Choosing moments to bound the energy of a C₁₂H₁₂ anion with one hexagon in the Hubbard model

The neutral parent is C₁₂H₁₂, with the SMILES C=CC=C1C=CC(=CC=C)C=C1. Its 12 carbons, numbered in that order, have one π orbital each, and the 12 bonds are 1–2–…–10, 11–12, 4–12 and 7–11. The Hamiltonian is H = −t Σ hᵢⱼ + U Σ nᵢ↑nᵢ↓, where hᵢⱼ = Σσ (c†ᵢσ cⱼσ + h.c.) hops along a bond. Here t = 1 and U = 2, so energies are in units of t.

E₀ is the lowest energy of this finite lattice model with 13 π electrons. Which of 10 families of constraints raise a lower bound on it most?

Bounds are rounded outwards (lower ones down, upper ones up), and in the table of candidates, shares between 1.5% and 2% are rounded down. Unless stated otherwise, gaps and percentages come from the printed numbers.

The Hückel levels are ±2.228, ±1.775, ±1.360, ±1 (twice) and ±0.186, so 13 free electrons leave an open shell, with one in the orbital at 0.186, at a total of −14.91. With the interaction, the best determinant found gives E₀ ≤ −8.0000, and a Lanczos vector of spin 1/2 over 731,808 determinants gives E₀ ≤ −8.7528. Their difference, 0.7528, serves as the correlation energy.

A ground state chosen with total Sᶻ = ½ makes the matrix ⟨A†B⟩ positive semidefinite for A, B in any list of operators, and has ⟨A†(Σnᵢ − 13)⟩ = ⟨A†(Sᶻ − ½)⟩ = 0, so the least ⟨H⟩ under these conditions is a lower bound. The first list has 1, cᵢσ, nᵢ, nᵢ↑nᵢ↓, cᵢ↑cᵢ↓, the spins Sᵢ and their adjoints. Averaging over the four permutations of the atoms that preserve H leaves 345 unknown moments, and the bound is −12.9127. No state has the optimal moments found. They make atom 2 empty, single and double with probabilities p₀ = 0.000, p₁ = 0.993 and p₂ = 0.007, for which Cauchy–Schwarz limits √(⟨h₁₂⟩² + ⟨h₂₃⟩²) to √(8p₁)(√p₀ + √p₂) = 0.24, yet they have √(1.575² + 1.161²) = 1.96.

At atom 4 the equations of motion are
  [c₄↑, H] = −c₃↑ − c₅↑ − c₁₂↑ + 2n₄↓c₄↑,
  [n₄↓c₄↑, H] = 2n₄↓c₄↑ − (n₄↓c₃↑ − S⁻₄c₃↓ + c†₃↓c₄↑c₄↓) − (n₄↓c₅↑ − S⁻₄c₅↓ + c†₅↓c₄↑c₄↓) − (n₄↓c₁₂↑ − S⁻₄c₁₂↓ + c†₁₂↓c₄↑c₄↓).
They suggest some of these 10 candidates, each taken together with adjoints, spin-rotated images and i ↔ j:
- Hubbard operators: nᵢ↓cᵢ↑ on the 12 atoms
- bond hops: c†ᵢσ cⱼσ′ on the 12 bonds
- bond pairs: cᵢσ cⱼσ′ on the 12 bonds
- spin-dressed electrons: Sᶻᵢcⱼ↑ + S⁻ᵢcⱼ↓ on the 12 bonds
- pair-dressed holes: c†ⱼ↓cᵢ↑cᵢ↓ on the 12 bonds
- spin-3/2 operators: S⁺ᵢcⱼ↓ on the 12 bonds
- spin-dressed Hubbard operators: Sᶻᵢ(nⱼ↓ − ½)cⱼ↑ + S⁻ᵢ(nⱼ↑ − ½)cⱼ↓ on the 12 bonds
- distant spin dressings: Sᶻᵢcₖ↑ + S⁻ᵢcₖ↓ on the 14 pairs i, k two bonds apart
- distant pairs: cᵢσ cₖσ′ on the 14 pairs i, k two bonds apart
- two-site density matrices: ρ ⪰ 0 on the 12 bonds

Each round tries every candidate left. The table gives the share of the remaining gap that it closes, and the best is kept. A row ends when its family is kept, and too large means over 3500 moments. We stop after five rounds. Figures for sets whose bounds aren't printed use unrounded values.

candidate | round 1 | round 2 | round 3 | round 4 | round 5
Hubbard operators | 86%
bond hops | 78% | 8% | 5% | 2% | 3%
bond pairs | 36% | 0% | 0% | 0% | 0%
spin-dressed electrons | 0% | 53%
pair-dressed holes | 47% | 9% | 9% | 11% | too large
spin-3/2 operators | 0% | 1% | 12% | 8% | too large
spin-dressed Hubbard operators | <0.1% | 11% | 23% | 37%
distant spin dressings | 0% | 36% | 35%
distant pairs | 0% | 0% | 0.3% | 0% | 0%
two-site density matrices | 39% | 5% | 3% | 1.8% | 5%

round | added | moments | largest block | seconds for the kept set | E₀ ≥ | gap/correlation energy
1 | Hubbard operators | 493 | 15 | 0.4 | −9.3366 | 78%
2 | spin-dressed electrons | 986 | 19 | 1.4 | −9.0264 | 36%
3 | distant spin dressings | 1869 | 28 | 8.4 | −8.9314 | 24%
4 | spin-dressed Hubbard operators | 2876 | 37 | 25 | −8.8650 | 15%
5 | two-site density matrices | 2876 | 37 | 24 | −8.8595 | 14%

The spin-dressed electrons work together with the Hubbard operators: they raise the bound by under 0.001 in round 1, but by 0.3102 in round 2. Once the Hubbard operators are in, the gain from bond hops falls from 3.248 to 0.044. Leaving one family out of the final set multiplies its gap by 9.8 (Hubbard operators), 2.4 (spin-dressed electrons), 1.82 (distant spin dressings), 1.64 (spin-dressed Hubbard operators) and 1.05 (two-site density matrices).

Here are some uncertified moments of the optima found, beside the symmetry-averaged trial state's. Spin correlations are left out where the energy needn't fix them yet.

moment | round 1 | round 2 | round 5 | trial state
⟨n₁⟩ | 1.084 | 1.103 | 1.104 | 1.110
⟨n₂⟩ | 1.085 | 1.068 | 1.058 | 1.053
⟨n₃⟩ | 1.105 | 1.132 | 1.142 | 1.150
⟨n₄⟩ | 1.077 | 1.074 | 1.076 | 1.071
⟨n₅⟩ | 1.074 | 1.062 | 1.060 | 1.058
⟨n₁↑n₁↓⟩ | 0.150 | 0.185 | 0.194 | 0.206
⟨n₂↑n₂↓⟩ | 0.217 | 0.209 | 0.208 | 0.207
⟨n₃↑n₃↓⟩ | 0.186 | 0.230 | 0.250 | 0.262
⟨n₄↑n₄↓⟩ | 0.212 | 0.223 | 0.234 | 0.237
⟨n₅↑n₅↓⟩ | 0.184 | 0.196 | 0.205 | 0.212
⟨h₁₂⟩ | 1.421 | 1.424 | 1.437 | 1.463
⟨h₂₃⟩ | 1.129 | 1.124 | 1.104 | 1.083
⟨h₃₄⟩ | 1.029 | 1.060 | 1.083 | 1.086
⟨h₄₅⟩ | 1.022 | 1.012 | 1.004 | 1.005
⟨h₅₆⟩ | 1.312 | 1.357 | 1.385 | 1.406
⟨S₁·S₂⟩ | – | −0.341 | −0.340 | −0.347
⟨S₂·S₃⟩ | – | −0.208 | −0.188 | −0.174
⟨S₃·S₄⟩ | – | −0.182 | −0.169 | −0.164
⟨S₄·S₅⟩ | – | −0.174 | −0.149 | −0.139
⟨S₅·S₆⟩ | – | −0.309 | −0.307 | −0.295

With the multipliers checked in interval arithmetic, the families kept give −8.8595 ≤ E₀ ≤ −8.7528. For other values of U, here is the bracket with the first list and Hubbard operators, and the share of it that one more family closes.

U | 1 | 4 | 8 | 16
E₀ ≤ | −11.624 | −4.124 | 2.386 | 12.021
E₀ ≥ | −11.818 | −5.374 | 0.624 | 10.108
bond hops | 2% | 5% | 2% | 1%
bond pairs | 0% | 0% | 0% | 0.1%
spin-dressed electrons | 52% | 50% | 48% | 51%
pair-dressed holes | 14% | 5% | 3% | 2%
spin-3/2 operators | 2% | 1% | 1% | 1%
spin-dressed Hubbard operators | 12% | 11% | 15% | 26%
distant spin dressings | 40% | 30% | 28% | 28%
distant pairs | 0% | 0% | 0% | 0%
two-site density matrices | 4% | 9% | 25% | 52%